Zero-point energy of ¹³⁰Te¹H from local energies

The ²Π state of ¹³⁰Te¹H, not rotating and with electron spin ignored, is modelled in cm⁻¹ on the whole line by

H = −43.15 d²/dx² + V, V = 26400y² + 1500y³ + 1200y⁴, y = 1 − e⁻ˣ < 1.

Here x = 1.6(r − 1.664) for a bond length r in Å, and the reduced mass 1.0001 u gives the kinetic coefficient K = 43.15. V was fitted to CCSD(T)/def2-TZVPP energies from 1.34 to 2.34 Å (rms error 6 cm⁻¹ about its unrounded minimum) and made to keep a single well outside that range; the rounded numbers define H.

Enclose the lowest eigenvalue E₀, and test the spectroscopic formulas for ¹³⁰Te¹H against it. All claims are about this model, not about experiment.

Bounds, including any figure marked "at least", are rounded outwards (lower ones down, upper ones up). Slacks and percentages come from the printed numbers.

Expanding, V = 26400(x² − 0.9432x³ + 0.5436x⁴ + …). Perturbation theory then gives levels Y₀₀ + ωₑ(v + ½) − ωₑxₑ(v + ½)², with ωₑ = 2√(43.15·26400) = 2134.6288, ωₑxₑ = 36.7916 and Dunham's constant Y₀₀ = 0.3986.

A Morse curve D(y − η)² has levels (2v + 1)√(KD)(1 − η) − K(v + ½)². With D = 26009 and η = −0.00094, V minus that curve is about −0.02298 − 48.9y + 391y² + 1500y³ + 1200y⁴, which is at least −1.3 (lowest at y = 0.048). So

E₀ ≥ √(43.15·26009)·1.00094 − 43.15/4 − 1.3 ≥ 1048.2.

For A = d/dx + W(y), H = K A†A + U with U = V − KW² + K(1 − y)dW/dy, so E₀ ≥ min U. A linear W repeats the Morse comparison. A term wy² in W would cancel the 1500y³ at w ≈ 0.703, and keeps U bounded below for |w| < √(1200/43.15) = 5.27. Take

W = −0.4717 + 24.74y + 0.698y²,
U ≈ 1057.93 − 0.1849y − 42.54y² + 9.727y³ + 1179y⁴.

U has minima 1057.547 at y = −0.136 and 1057.545 at y = 0.132, so E₀ ≥ 1057.54. That removes 91% of the Morse bound's slack. It is still 0.96 under the best upper bound below, 1058.498718. In an uncertified grid solution the discarded K⟨A†A⟩ accounts for 0.0028 cm⁻¹, and the rest is the mean of U above the bound.

From above, take φ = exp(−24.34x − 24.8e⁻ˣ). Integrating by parts, 49.6⟨yⁿ⁺¹⟩ = (0.92 − n)⟨yⁿ⟩ + n⟨yⁿ⁻¹⟩, so ⟨y⟩ = 0.01855, ⟨y²⟩ = 0.02013137, ⟨y³⟩ = 0.0003096 and ⟨y⁴⟩ = 0.0012046. The kinetic energy is 43.15·24.34/2, and

E₀ ≤ ⟨H⟩ ≈ 525.1355 + 531.4683 + 0.4644 + 1.4456, at most 1058.514.

The local energy Hφ/φ ≈ 1060.99 − 85.61y − 139y² + 1500y³ + 1200y⁴ has variance σ² = 95.118. Also V ≥ 26100(y + 0.002)² − 7, which puts E₁ above 3085. Temple's inequality, E₀ ≥ ⟨H⟩ − σ²/(E₁ − ⟨H⟩), then lowers ⟨H⟩ by 95.118/(3085 − 1058.514) ≈ 0.0469, to E₀ ≥ 1058.466.

Now multiply φ by a polynomial F(y). Any positive ψ gives Barta's bound E₀ ≥ min Hψ/ψ, which is the factorization with W = −ψ′/ψ; a linear program chooses F for it. Temple's bound uses the F of lowest energy (Ritz's). Each slack is the distance below 1058.498718, relative to the anharmonic shift |E₀ − ωₑ/2| = 8.82.

degree ≤ | Barta | slack | Temple | slack | Ritz (upper) | time
0 | 706.4 | 3990% | 1058.466 | 0.37% | 1058.514 | 300 ms
2 | 1052.4 | 69% | 1058.473 | 0.29% | 1058.513 | 400 ms
4 | 1056.5 | 23% | 1058.49788 | 0.0095% | 1058.49892 | 500 ms
6 | 1058.39 | 1.2% | 1058.498710 | 9.1×10⁻⁵% | 1058.498719 | 600 ms
8 | 1058.4950 | 0.042% | 1058.498717 | 1.1×10⁻⁵% | 1058.498718 | 1.2 s

Barta's certificate for degree ≤ 6 is F = 1 + 0.01261y + 0.03052y² − 0.207y³ − 0.298y⁴ − 0.21y⁵. Its local energy dips to 1058.398 at y = −0.298, 1058.392 at y = −0.030 and 1058.392 at y = 0.201, while φ has an rms width of 0.14 in y. Sturm's theorem shows that neither F nor (H − 1058.39)(Fφ)/φ has a root with y ≤ 1.

Barta's bound passes Temple's for φ alone at degree 8. For ¹³⁰Te¹H the best enclosure is 1058.498717 ≤ E₀ ≤ 1058.498718 cm⁻¹. Hence ωₑ/2 = 1067.31 is too high by at least 8.8, ωₑ/2 − ωₑxₑ/4 = 1058.117 is too low by at least 0.38 and ωₑ/2 − ωₑxₑ/4 + Y₀₀ = 1058.5151 is too high by at least 0.016.

Gaps and ratios use the printed bounds unless stated. Intermediate decimals and uncertified values are each rounded from full precision, but the tested formulas use the printed constants. The final lower bound is the table's at degree 8, and the worked certificates are lower rungs.